Quantum Max Cut on a graph with 7 vertices and 17 edges

On 7 qubits, hᵢⱼ = (1 − SWAPᵢⱼ)/2 projects on a singlet. Bound the top eigenvalue λ of Σ hᵢⱼ over the 17 edges 1–2, 1–3, 1–5, 1–7, 2–3, 2–4, 2–5, 2–6, 3–4, 3–6, 3–7, 4–5, 4–6, 4–7, 5–6, 5–7, 6–7.

Bounds are rounded outwards (lower ones down, upper ones up). Percentages come from the printed bounds, and the share of λ that the matching achieves is rounded down.

Any state's score bounds λ from below. A maximum cut, {1,4,6} | {2,3,5,7}, misses 2–3, 2–5, 3–7, 4–6, 5–7, and scores 12/2 as a product state. Singlets on the matching 1–7, 2–6, 3–4 leave 1/4 on the other edges, and score 3 + 14/4 = 6.5.

From above, a star of d edges has Σh ≤ (d+1)/2, so the positive parts of 2⟨h⟩ − 1 form a fractional matching. Its dual, yᵢ + yⱼ ≥ 1 with y = 1/2 on every vertex, gives λ ≤ (17 + 3.5)/2 = 10.25.

Squares of Hermitian operators are nonnegative, and expand by h² = h and {hᵢⱼ, hᵢₖ} = (hᵢⱼ + hᵢₖ − hⱼₖ)/2. Images are under the 16 symmetries generated by (3 5), (4 6) and (2 3)(5 7).
  (7 − 3(h₁₂ + h₁₃ + h₁₅ + h₁₇))² = 49 − 19.5(h₁₂ + h₁₃ + h₁₅ + h₁₇) − 4.5(h₂₃ + h₂₅ + h₂₇ + h₃₅ + h₃₇ + h₅₇), weight 18
  (9 − 4(h₁₂ + h₂₃ + h₂₄ + h₂₅ + h₂₆))² = 81 − 24(h₁₂ + h₂₃ + h₂₄ + h₂₅ + h₂₆) − 8(h₁₃ + h₁₄ + h₁₅ + h₁₆ + h₃₄ + h₃₅ + h₃₆ + h₄₅ + h₄₆ + h₅₆), weight 12, 4 images
  (9 − 4(h₂₄ + h₃₄ + h₄₅ + h₄₇) − 5h₄₆)² = 81 − 22(h₂₄ + h₃₄ + h₄₅ + h₄₇) − 25h₄₆ − 8(h₂₃ + h₂₅ + h₂₇ + h₃₅ + h₃₇ + h₅₇) − 10(h₂₆ + h₃₆ + h₅₆ + h₆₇), weight 11, 2 images
The weighted sum is ≥ 0, with constant 18×49 + 4×12×81 + 2×11×81 = 6552. Dropping non-edges, each coefficient of −h should reach 832:
  1–2, 1–3, 1–5, 1–7: 18×19.5 + 12×24 + 2×12×8 = 831, short by 1 each
  2–3, 2–5, 3–7, 5–7: 18×4.5 + 2×12×24 + 2×11×8 = 833
  8 edges like 2–4: 12×24 + 2×12×8 + 11×22 + 11×10 = 832
  4–6: 4×12×8 + 2×11×25 = 934
Since h ≤ 1, λ ≤ (6552 + 4)/832 < 7.8799.

Diagonalization certifies 7.49999 ≤ λ ≤ 7.50001. Measured from the lower end, the stars are 37% off and these squares 5.1%. At level k of a hierarchy, a semidefinite program finds the best sum of squares of degree-k polynomials in Paulis or swaps:
  Pauli level 1 (6 moments): λ ≤ 9.8751, 32% off
  swap level 1 (22 moments): λ ≤ 7.7525, 3.4% off
  Pauli level 2 (22 moments): λ ≤ 7.7361, 3.1% off
  swap level 2 (36 moments, 0.2 s): λ ≤ 7.50001, <0.001% off

Uncertified ⟨h⟩ at swap level 1 (in brackets, one of several top eigenstates, symmetrized), for one edge of each symmetry class: 0.54 (0.61) on 1–2, 0.32 (0.04) on 2–3, 0.53 (0.61) on 2–4, 0.14 (0.00) on 4–6. The relaxation puts 7.824 on the 21 pairs within {1…7}, where a total spin ≥ 1/2 allows (7 − 1)(7 + 3)/8 = 7.5. That constraint alone gives 7.50001, closing over 99% of the gap.

Total spin 7/2 scores 0. For each lower total spin S, the top eigenvalue, and its bound from swap level 1 with ⟨hS²⟩ = S(S+1)⟨h⟩ imposed:
  S = 5/2, irrep [6,1], dimension 7 − 1 = 6: 3.5; bound 3.501
  S = 3/2, irrep [5,2], dimension 21 − 7 = 14: 6; bound 6.001
  S = 1/2, irrep [4,3], dimension 35 − 21 = 14: 7.5; bound 7.501
Only S = 1/2 has a bound reaching λ.

By the printed squares alone, the matching achieves 6.5/7.8799 ≥ 82.4% of λ.